Casimir inequalities for the spin-(1, ½) Heisenberg dimerized J₁–J₂ chain

Each cell n ∈ ℤ has spins aₙ and bₙ of lengths 1 and ½ (ħ = 1), and

H = Σₙ [−4 aₙ·bₙ + 4 bₙ·aₙ₊₁ + aₙ·aₙ₊₁ + bₙ·bₙ₊₁].

Bound the ground-state energy per cell, e, in exact rationals by adding angular momenta.

Bounds and percentage ranges are rounded outwards (lower ends down, upper ends up). The gap and percentages come from the printed bounds.

Averaged over n, let x = ⟨aₙ·bₙ⟩, y = ⟨bₙ·aₙ₊₁⟩, z = ⟨aₙ·aₙ₊₁⟩ and u = ⟨bₙ·bₙ₊₁⟩, so that e = −4x + 4y + z + u. A block here is two groups of spins, with one coupling inside each and one between them. The pairs in a group of total length A add up to [A(A + 1) − Σs(s + 1)]/2, and groups of lengths A ≥ B have a scalar product in [−B(A + 1), AB]. A block's lowest level is a linear inequality on the means, and a linear program combines these.

Single bonds give x ≤ 1/2, y ≥ −1, z ≥ −2 and u ≥ −3/4, so e ≥ −2 − 4 − 2 − 3/4 = −35/4 = −8.75.

Blocks of three spins:
- b₁·(a₂ + b₂) ≥ −½×(3/2 + 1), so y + u ≥ −5/4 (the last optimum had −7/4).
- a₂·(a₁ + a₃) ≥ −1×(2 + 1), so z ≥ −3/2 (was −2).
Then e = −4x + 3y + (y + u) + z ≥ −2 − 3 − 5/4 − 3/2 = −31/4 = −7.75. An optimal point is x = 1/2, y = −1, z = −3/2, u = −1/4.

Blocks of four spins:
- a₂·(a₁ + b₁ + a₃) ≥ −1×(5/2 + 1), so y + 2z ≥ −7/2 (was −4).
Then e = −4x + (5/2)y + (1/2)(y + 2z) + (y + u) ≥ −2 − 5/2 − 7/4 − 5/4 = −15/2 = −7.5. An optimal point is x = 1/2, y = −1, z = −5/4, u = −1/4. Such blocks of five or six gain nothing in x, y, z and u alone.

All two-group blocks of up to six among seven consecutive spins (ordered a₁, b₁, a₂, …), with 12 unknowns, stay at −15/2.

From above, take products of blocks in which two groups at full length are coupled to their least total spin. The projection theorem gives the moments, and a bond between blocks has their product. Periods of 1, 2, 3 and 4 cells were searched.
- Single spins, repeated every two cells: point a₁, b₁ up and a₂, b₂ down. Then x = 1/2, y = −1/2, z = −1 and u = −1/4, so e ≤ −21/4 = −5.25.
- Pairs: nothing lower was found.
- Up to four spins, repeated every two cells: couple b₁ + a₃ (spin 3/2) with a₂ + b₂ (spin 3/2) to a singlet, so that, for example, ⟨b₁·b₂⟩ = −5/12, ⟨a₂·a₃⟩ = −5/3 and ⟨b₁·a₂⟩ = −5/6. Then x = (0 + 1/2)/2 = 1/4, y = −5/6, z = (0 − 5/3)/2 = −5/6 and u = (−5/12 + 0)/2 = −5/24, so e ≤ −43/8 = −5.375.

Numerically, weighted clusters of 10 spins certify e ≥ −6.675 (2 s for the best cluster tried), and a matrix-product state of bond dimension 32 certifies e ≤ −6.596 (1 s). The gap between the rational bounds −15/2 and −43/8 is 2.13, about 32% of |e| ≈ 6.596. By the numerical bounds, the rational lower bound's own error is 38 to 43% of that gap.

The matrix-product state has x = 0.441, y = −0.860, z = −1.147 and u = −0.245 (uncertified). Its excess over −15/2 is the sum of each inequality's slack times its multiplier:

inequality | slack | multiplier | product
x ≤ 1/2 | 0.059 | 4 | 0.236
y ≥ −1 | 0.140 | 5/2 | 0.350
y + 2z ≥ −7/2 | 0.346 | 1/2 | 0.173
y + u ≥ −5/4 | 0.145 | 1 | 0.145

These products, from the rounded means, add up to 0.904.

With coupling J on the z and u bonds, e = −4x + 4y + Jz + Ju. Other blocks then matter too:
- b₂·(b₁ + a₃ + b₃) ≥ −½×(2 + 1), so y + 2u ≥ −3/2.
- b₂·(b₁ + b₃) ≥ −½×(1 + 1), so u ≥ −1/2.

J | optimal x, y, z, u | e ≥
0 to 4 | 1/2, −1, −5/4, −1/4 | −6 − (3/2)J
4 to 16 | 1/2, −1/2, −3/2, −1/2 | −4 − 2J